Casimir bounds for Fe₅ as a fan of 3 triangles

All 5 sites are Fe³⁺ (s = 5/2). H = Σ J Sᵢ·Sⱼ over 7 bonds (model values, cm⁻¹):
J = 20 on 1–5, 2–5, 3–5, 4–5
J = 10 on 1–2, 2–3, 3–4
Bound E₀, the lowest of its 7776 energies, by splitting H into solvable pieces.

Bounds are rounded outwards (lower ones down, upper ones up). Gaps, the slack and its shares come from the printed numbers.

If H is a sum of pieces, E₀ is at least the sum of their lowest eigenvalues. S(A) sums the spins on the sites A, so S(A)² = Σ s(s+1) + 2Σ Sᵢ·Sⱼ. Two such spins of sizes a and b, coupled to c (written a ⊗ b → c), have S(A)·S(B) = [c(c+1) − a(a+1) − b(b+1)]/2. Images are under (1 4)(2 3).

Minimizing each bond, E₀ ≥ −3×10×(5/2)×(5/2 + 1) − 4×20×(5/2)×(5/2 + 1) = −962.5. That would need S₅·S(1,2,3,4) = −4×8.75 = −35, below its minimum −27.5.

A star is a site with some of its neighbours. A linear program shares the couplings among stars:
  15 S₅·S(1,2,3,4) ≥ −15×(5/2)×(10 + 1) = −412.5
  5 S₂·S(1,3,5) ≥ −5×(5/2)×(15/2 + 1) = −106.25; likewise S₃·S(2,4,5)
  5 S₁·S(2,5) ≥ −5×(5/2)×(5 + 1) = −75; likewise S₄·S(3,5)
Pairs in several pieces get their full J: 2×5 = 10 on 1–2, 2–3; 15 + 5 = 20 on 1–5, 2–5 (and pairs equivalent by symmetry). So E₀ ≥ −412.5 − 2×106.25 − 2×75 = −775. No weights do better: ⟨Sᵢ·Sⱼ⟩ = −8.125 on 1–2, 3–4; −6.875 on 1–5, 2–5, 3–5, 4–5; −6.25 on 2–3 obeys all such inequalities at this energy. But it makes S(1,2,5)² = 26.25 + 2×(−8.125 − 2×6.875) = −17.5, below its minimum 0.75.

Adding triangles:
  5 S(1,2,5)² ≥ 5×(1/2)×(3/2) = 3.75; likewise S(3,4,5)²
  5 S(2,3,5)² ≥ 5×(1/2)×(3/2) = 3.75
  10 S₅·S(1,4) ≥ −10×(5/2)×(5 + 1) = −150
Pairs in several pieces get their full J: 2×10 = 20 on 1–5, 2–5 (and pairs equivalent by symmetry). Subtract the squares' s(s+1) terms, 45×8.75 = 393.75. So E₀ ≥ 2×3.75 + 3.75 − 150 − 393.75 = −532.5. Bicliques such as S(1,3)·S(2,5) gain nothing.

S(A)², S(B)² and S(A)·S(B) commute, so mixed pieces are solvable too, bonded or not:
  20 S₅·S(1,2,3,4) + 4.15 S(1,2,3,4)² is least at 5/2 ⊗ 6 → 7/2: 20×(−17.5) + 4.15×42 = −175.7
  −S(1,4)·S(2,3) + 0.15 S(1,4)² + 0.85 S(2,3)² is least at 5 ⊗ 2 → 7: −10 + 0.15×30 + 0.85×6 = −0.4
  −4.3 S₁·S(3,4) + 1.35 S(3,4)² is least at 5/2 ⊗ 3 → 11/2: −4.3×7.5 + 1.35×12 = −16.05 [2 images]
  −3 S₁·S₃ ≥ −3×(5/2)×(5/2) = −18.75; likewise S₂·S₄
Pairs in several pieces get their full J: 8.3 + 2.7 − 1 = 10 on 1–2; 8.3 − 1 − 3 − 4.3 = 0 on 1–3; 8.3 + 0.3 − 2×4.3 = 0 on 1–4; 8.3 + 1.7 = 10 on 2–3 (and pairs equivalent by symmetry). Subtract the squares' s(s+1) terms, 24×8.75 = 210. So E₀ ≥ −175.7 − 0.4 − 2×16.05 − 2×18.75 − 210 = −455.7.

Any state's mean energy bounds E₀ from above. A collinear state with 5 down frustrates 1–2, 2–3, 3–4 and gives −4×125 + 3×62.5 = −312.5. In a coupled state Sᵢ acts as gᵢS(A) (projection theorem), with g = 1 at first. Joining A to B adds the energy K times the product S(A)·S(B), where K = Σ J gᵢgⱼ over the bonds between them:
  Align S(2,4) to 5: g = 1/2.
  S(2,4) with S₃, 5 ⊗ 5/2 → 9/2: product (24.75 − 30 − 8.75)/2 = −7, K = 2×10×(1/2) = 10, energy −70; g scales by (30 − 7)/24.75 = 92/99 and 7/99.
  S₁ with S(2,3,4), 5/2 ⊗ 9/2 → 7: product (56 − 8.75 − 24.75)/2 = 11.25, K = 10×(46/99) = 460/99, energy 575/11; g scales by (8.75 + 11.25)/56 = 5/14 and 9/14.
  S(1,2,3,4) with S₅, 7 ⊗ 5/2 → 9/2: product (24.75 − 56 − 8.75)/2 = −20, K = 20×(5/14) + 2×20×(23/77) + 20×(1/22) = 20, energy −400.
So E₀ ≤ −70 + 575/11 − 400 = −4595/11, with S = 9/2.

method | certified E₀ | relative gap to −442.00
7 bonds | ≥ −962.50 | 118%
+ 21 stars | ≥ −775.00 | 75%
+ 3 triangles | ≥ −532.50 | 20%
+ 2 bicliques | ≥ −532.50 | 20%
6 pieces as above | ≥ −455.70 | 3.1%
best mixed pieces found (<0.1 s) | ≥ −455.55 | 3.1%
SDP, ⟨O†O⟩ ≥ 0 for O linear in the spins (6 moments, <0.1 s) | ≥ −522.63 | 18%
SDP, O quadratic (37 moments, <0.1 s) | ≥ −443.60 | 0.36%
collinear | ≤ −312.50 | 29%
coupled | ≤ −417.72 | 5.5%
diagonalization (blocks ≤ 120, <0.1 s) | −442.01 to −442.00 | 0

Uncertified ⟨Sᵢ·Sⱼ⟩, averaged over images, in the ground state (coupled state in brackets): −1.68 (0.86) on 1–2, −6.16 (−6.56) on 1–5, −5.84 (−3.50) on 2–3, −2.59 (−3.44) on 2–5. The last split's slack, −442 + 455.7 = 13.7, divides among its pieces by how far their means in that state (from unrounded correlations) exceed their minima:
piece | mean | minimum | share with images
−3 S₁·S₃ | −14.95 | −18.75 | 55%
−4.3 S₁·S(3,4) + 1.35 S(3,4)² | −14.1 | −16.05 | 28%
−S(1,4)·S(2,3) + 0.15 S(1,4)² + 0.85 S(2,3)² | 1.8 | −0.4 | 16%
20 S₅·S(1,2,3,4) + 4.15 S(1,2,3,4)² | −175.7 | −175.7 | 0%
Rounding makes the shares total 99%.

Diagonalization finds S = 7/2 for the ground state, not the coupled state's 9/2. It puts other total spins, led by 9/2, above −437.59, so at least 4.41 cm⁻¹ higher.